Is Seidl's plan optimal for four electrons with a softened Coulomb repulsion?

On a continuous line, the unit cells from x = 0 to 8 have constant densities ρ = A 0.45, B 0.75, C 0.95, D 0.75, E 0.45, F 0.3, G 0.2, H 0.15. Pairs at distance d repel with w = 1/√(d² + 2.25). V is the least mean repulsion of any plan, a joint distribution of the 4 positions with density ρ.

Bounds on V are rounded outwards (lower ones down, upper ones up), and percentages come from the printed numbers. Numbers after “at least” are rounded down, and those after “within” up, as is the constant κ.

With ∫xρ = 12.45 and ∫x²ρ ≈ 52.33, the mean d² of a pair is at most (2/3)(52.33 − 155/4) ≈ 9.05, which would need a fixed centre of mass. As w is falling and convex in d², V ≥ 1.784.

The running totals of ρ are 0.45, 1.2, 2.15, 2.9, 3.35, 3.65, 3.85, 4. Seidl's plan puts particles where they reach t, t + 1, t + 2 and t + 3, for t uniform in (0, 1), moving linearly through
t | positions | repulsion, at the unrounded positions
0 | 0, 1.73, 2.84, 4.22 | 2.341
0.15 | 0.33, 1.93, 3, 4.56 | 2.343
0.2 | 0.44, 2, 3.07, 4.67 | 2.343
0.35 | 0.78, 2.16, 3.27, 5 | 2.341
0.45 | 1, 2.26, 3.4, 5.33 | 2.314
0.65 | 1.27, 2.47, 3.67, 6 | 2.217
0.85 | 1.53, 2.68, 3.93, 7 | 2.083
0.9 | 1.6, 2.74, 4, 7.33 | 2.044
1 | 1.73, 2.84, 4.22, 8 | 1.958
Integrating over t gives V ≤ 2.23768. The plan would be optimal if w were convex in d, but w is concave below d ≈ 1.06. The tangent at d = 1.91 stays under w down to 0, and using it on that stretch makes w convex and gives V ≥ 2.21043. The two differ because neighbours come within 1.07.

A plan on cell centres becomes a continuous one, with the same distances, when all particles slide together across their cells. This one gives V ≤ 2.284:
probability | cells | d | repulsion, rounded
0.15 | ACCE | 2, 2, 4, 0, 2, 2 | 0.400 + 0.400 + 0.234 + 0.667 + 0.400 + 0.400 = 2.501
0.3 | ACDF | 2, 3, 5, 1, 3, 2 | 0.400 + 0.298 + 0.192 + 0.555 + 0.298 + 0.400 = 2.143
0.2 | BBDE | 0, 2, 3, 2, 3, 1 | 0.667 + 0.400 + 0.298 + 0.400 + 0.298 + 0.555 = 2.618
0.2 | BCDG | 1, 2, 5, 1, 4, 3 | 0.555 + 0.400 + 0.192 + 0.555 + 0.234 + 0.298 = 2.234
0.05 | BCDH | 1, 2, 6, 1, 5, 4 | 0.555 + 0.400 + 0.162 + 0.555 + 0.192 + 0.234 = 2.098
0.1 | BCEH | 1, 3, 6, 2, 5, 3 | 0.555 + 0.298 + 0.162 + 0.400 + 0.192 + 0.298 = 1.905

For a lower bound, take any plan and round each coordinate up or down at random, independently and without bias, to a mesh of spacing h. That adds a variance of h²/6 on average, so if w″ ≤ κ the repulsion rises by at most κh²/6 for each pair, or κh² in all. Here w″ peaks at d² = 3.375, and κ = 0.06 suffices. Whatever the plan, each cell's weight goes equally to its ends, giving node occupations m. So for any potential u on the nodes, the rounded plan costs at least the mesh bound, Σmu + min(repulsion − Σu), minimized over all their configurations. For h = 1, with an optimal u rounded:
x = 0, 1, 2, 3, 4, 5, 6, 7, 8: m = 0.225, 0.6, 0.85, 0.85, 0.6, 0.375, 0.25, 0.175, 0.075; u = 0.361, 0.66, 0.92, 0.979, 0.859, 0.562, 0.315, 0.129, 0
Rounded down, Σmu is 2.9188 and the minimum is −0.6804, with particles at 1, 2, 4 and 4.

Finer meshes, with upper bounds from sliding plans across cells of side h (the best of which stands for V in gap/V), give
h | nodes | mesh bound | κh², rounded up | V ≥ | V ≤ | gap/V | time
1 | 9 | 2.238 | 0.060 | 2.178 | 2.284 | 4.7% | 0.02 s
1/2 | 17 | 2.234 | 0.015 | 2.219 | 2.253 | 1.5% | 0.02 s
1/4 | 33 | 2.2376 | 0.0038 | 2.2338 | 2.2405 | 0.30% | 0.09 s
1/8 | 65 | 2.23767 | 0.00094 | 2.23673 | 2.23843 | 0.076% | 0.7 s
1/16 | 129 | 2.23758 | 0.00024 | 2.23734 | 2.23787 | 0.024% | 6 s

The best of these bounds are 2.23734 ≤ V ≤ 2.23768, so Seidl's plan is within 0.016%, but not proved optimal. Changing the range in w = 1/√(d² + s), and taking the better of the mesh h = 1/8 and the bounds from Seidl's plan:
s | V ≥ | V ≤ | Seidl's plan | which is
0.25 | 2.8905 | 2.8906 | 2.8906 | optimal, as the tangent at d = 0.64 leaves w unchanged at all its distances
1 | 2.5633 | 2.5660 | 2.5660 | within 0.11%, but not proved optimal
6.25 | 1.7242 | 1.7248 | 1.7301 | too high by at least 0.30%
20.25 | 1.14676 | 1.14696 | 1.15285 | too high by at least 0.51%